Local energies for the transverse-field Ising model on a strip of three triangles

The bonds ⟨ij⟩ are 1–2, 1–3, 2–3, 2–4, 3–4, 3–5, 4–5. With Pauli matrices, H = Σ J ZᵢZⱼ − Σ h Xᵢ. Enclose the lowest eigenvalue E₀ for
  J = −1; h = 4

Bounds are rounded outwards (lower ones down, upper ones up). Percentages come from the rounded numbers as printed.

No off-diagonal element is positive, so by Perron–Frobenius some ground state is nonnegative and has every symmetry. Up to the site permutation (1 5)(2 4), and flipping all spins, the amplitudes (with their weights) are ψ₁ on ↑↑↑↑↑ (2), ψ₂ on ↓↑↑↑↑ (4), ψ₃ on ↑↓↑↑↑ (4), ψ₄ on ↑↑↓↑↑ (2), ψ₅ on ↓↓↑↑↑ (4), ψ₆ on ↓↑↓↑↑ (4), ψ₇ on ↓↑↑↓↑ (4), ψ₈ on ↓↑↑↑↓ (2), ψ₉ on ↑↓↓↑↑ (4), ψ₁₀ on ↑↓↑↓↑ (2). The weight w counts the configurations that share an amplitude. H is symmetric for the squared norm Σ wψ², and ⟨H⟩ = Σ wψ(Hψ)/Σ wψ². On the amplitudes, H acts as
  (Hψ)₁ = −7ψ₁ − 8ψ₂ − 8ψ₃ − 4ψ₄
  (Hψ)₂ = −4ψ₁ − 3ψ₂ − 4ψ₅ − 4ψ₆ − 4ψ₇ − 4ψ₈
  (Hψ)₃ = −4ψ₁ − ψ₃ − 4ψ₅ − 4ψ₇ − 4ψ₉ − 4ψ₁₀
  (Hψ)₄ = −4ψ₁ + ψ₄ − 8ψ₆ − 8ψ₉
  (Hψ)₅ = −4ψ₂ − 4ψ₃ − 5ψ₅ − 4ψ₆ − 4ψ₉
  (Hψ)₆ = −4ψ₂ − 4ψ₄ − 4ψ₅ + ψ₆ − 4ψ₇ − 4ψ₁₀
  (Hψ)₇ = −4ψ₂ − 4ψ₃ − 4ψ₆ − ψ₇ − 4ψ₉
  (Hψ)₈ = −8ψ₂ + ψ₈ − 8ψ₉ − 4ψ₁₀
  (Hψ)₉ = −4ψ₃ − 4ψ₄ − 4ψ₅ − 4ψ₇ − 4ψ₈ + 3ψ₉
  (Hψ)₁₀ = −8ψ₃ − 8ψ₆ − 4ψ₈ + ψ₁₀
The row sums are −27, −23, −21, −19, −21, −19, −17, −19, −17, −19, so E₀ ≥ −27 (Gershgorin).

For any positive ψ, the lowest level is a weighted average of the entry-by-entry ratios Hψ/ψ, as the overlap of ψ with that nonnegative ground state shows. So the least ratio is a lower bound (Barta), while ⟨H⟩ is an upper bound. ψ = (5, 4, 4, 3, 4, 3, 3, 3, 3, 3) gives Hψ = (−111, −84, −76, −65, −76, −65, −59, −65, −59, −65), with ratios of about −22.2, −21, −19, −21.67, −19, −21.67, −19.67, −21.67, −19.67, −21.67. The least gives E₀ ≥ −111/5 = −22.2, and ⟨H⟩ = (−1110 − 1344 − 1216 − 390 − 1216 − 780 − 708 − 390 − 708 − 390)/(50 + 64 + 64 + 18 + 64 + 36 + 36 + 18 + 36 + 18) = −2063/101 ≤ −20.4257.

ψ = (12, 9, 8, 7, 8, 7, 6, 7, 6, 7) gives Hψ = (−248, −187, −164, −145, −160, −141, −126, −141, −126, −141), with ratios of about −20.67, −20.78, −20.5, −20.71, −20, −20.14, −21, −20.14, −21, −20.14. The least gives E₀ ≥ −21, and ⟨H⟩ = (−5952 − 6732 − 5248 − 2030 − 5120 − 3948 − 3024 − 1974 − 3024 − 1974)/(288 + 324 + 256 + 98 + 256 + 196 + 144 + 98 + 144 + 98) ≤ −20.5184.

Hence −21 ≤ E₀ ≤ −20.5184, a gap of 3.6% of the trial energy's depth below the best unsymmetrized configuration (at −7). Numerically (uncertified) E₀ ≈ −20.5248, so the lower bound has 99% of the slack.